Closed-walk bounds for the Γ-matrix Kitaev model on a five-coordinated tetragonal net, K = (3, 2, 2)

Spins 3/2, each with five anticommuting Hermitian matrices Γ that square to 1, sit on an infinite five-coordinated tetragonal net. Its 3D cell has eight sites (A1 to A8), and A2(0,0,1) is A2 shifted by (0,0,1) cells. Each cell's 20 bonds form three symmetry classes:
class 1, K₁ = 3: A1–A5, A2–A7, A3–A8, A4–A6 (making dimers)
class 2, K₂ = 2: A1–A2, A1–A2(0,0,1), A3–A4, A3–A4(0,0,−1), A5–A7, A5–A7(0,0,1), A6–A8, A6–A8(0,0,1) (making chains)
class 3, K₃ = 2: A1–A4(0,−1,−1), A1–A6, A2–A3, A2–A8(−1,0,0), A3–A7(0,1,1), A4–A5(1,1,0), A5–A6(−1,0,0), A7–A8(−1,−1,0) (making chains)
A site uses a different Γ for each of its bonds in H = Σ K ΓᵢΓⱼ. Bound the ground-state energy per site, e, without assuming a flux sector.

Bounds are rounded outwards (lower ones down, upper ones up), and any percentage after “over” down. Gaps come from the printed bounds.

Kitaev's mapping turns H into free Majorana fermions with conserved bond signs uᵢⱼ = −uⱼᵢ = ±1. For the best signs, e = −⟨|ε|⟩/2, averaged over the eigenvalues ε of Mᵢⱼ = iKuᵢⱼ. Row sums show |ε| ≤ 11. The moments μₙ = ⟨εⁿ⟩ count closed walks, and odd loops cancel against their reverses. Let w₁, w₂, w₃, w₄ be the mean product of iu around these loops, from −1 (π flux) to 1:
w₁: A1–A2–A7–A5, four squares a cell
w₂: A1–A2–A7–A5–A7(0,0,1)–A2(0,0,1), four hexagons a cell
w₃: A1–A2–A3–A4–A3(0,0,1)–A2(0,0,1), eight hexagons a cell
w₄: A1–A6–A5(1,0,0)–A4(0,−1,0)–A1(0,0,1)–A2(0,0,1), eight hexagons a cell
With ΣK² = 25 at A1,
  μ₂ = 25
  μ₄ = 1105 + 144w₁
  μ₆ = 58345 + 15984w₁ + 864w₂ + 768w₃ + 768w₄
  μ₈ = 3376609 + 1410912w₁ + 144000w₂ + 129024w₃ + 129024w₄ + 157696v
where −1 ≤ v ≤ 1 averages the 148 further loops a cell that 8 steps can trace.

Cauchy–Schwarz gives e ≥ −√μ₂/2 ≥ −2.5000. An even polynomial that touches t = |ε| from above at 3 and 7 uses more:
  53361 + 9223t² − 137t⁴ + t⁶ − 42000t = (t − 3)²(t − 7)²(121 + 20t + t²) ≥ 0.
Averaging gives 42000⟨|ε|⟩ ≤ 190896 − 3744w₁ + 864w₂ + 768w₃ + 768w₄, which is at most 197040, at w₁ = −1, w₂ = 1, w₃ = 1 and w₄ = 1. So e ≥ −821/350 > −2.3458.

For a trial sector, take u = 1 along each bond as listed, but −1 on A1–A2(0,0,1), A3–A4, A5–A7 and A6–A8, repeated in every cell. Then w₁ = −1, w₂ = 1, w₃ = 1 and w₄ = 1, and this sector has μ₄ = 961 and μ₆ = 44761. Hölder's inequality gives e ≤ −√(μ₂³/μ₄)/2 ≤ −2.0161, and polynomials under |ε| of degree 8 and 32 give −2.2017 and −2.3018. An uncertified band sum is −2.3044.

Any even polynomial above |ε| on [0, 11] bounds e from below once every loop is given its worst flux. A linear program picks one of each degree, and Sturm's theorem checks it. An entry keeps the bound of an earlier polynomial, of the same or a lower degree, where that is higher. The last two columns describe the uncertified optimum, and like the gap they use the loop relations.
degree | loop types | e ≥ | with loop relations | relative gap to −2.3018 | touches at t | w₁, w₂, w₃, w₄
2 | 0 | −2.5000 | −2.5000 | 8.6% | 5.0 | –
4 | 1 | −2.4304 | −2.4304 | 5.6% | 4.6, 11.0 | −1
6 | 4 | −2.3423 | −2.3423 | 1.8% | 3.4, 7.1 | −1, 1, 1, 1
8 | 24 | −2.3418 | −2.3332 | 1.4% | 3.2, 6.8, 11.0 | −1, 1, 1, 1
10 | 181 | −2.3418 | −2.3151 | 0.58% | 2.6, 5.6, 7.9 | −1, 1, 1, 1
The 2620 loop relations at degree 10 are among the linear inequalities that follow when two loops' signs fix that of a third.

The best lower bound is the table's entry for degree 10 with loop relations, from a separate polynomial that isn't printed. So −2.3151 ≤ e ≤ −2.3018. At degree 10 with the loop relations, w₁ ≥ −0.77 would force e ≥ −2.3015, so over 88% of those squares have π flux; and w₂ ≤ 0.6 would force e ≥ −2.3015, so over 80% of those hexagons have zero flux; and w₃ ≤ −0.6 would force e ≥ −2.3016, so over 20% of those hexagons have zero flux. The 0.0133 between the bounds is too wide for this energy argument to fix the sign of w₃. Only w₁, w₂ and w₃ were tested in this way.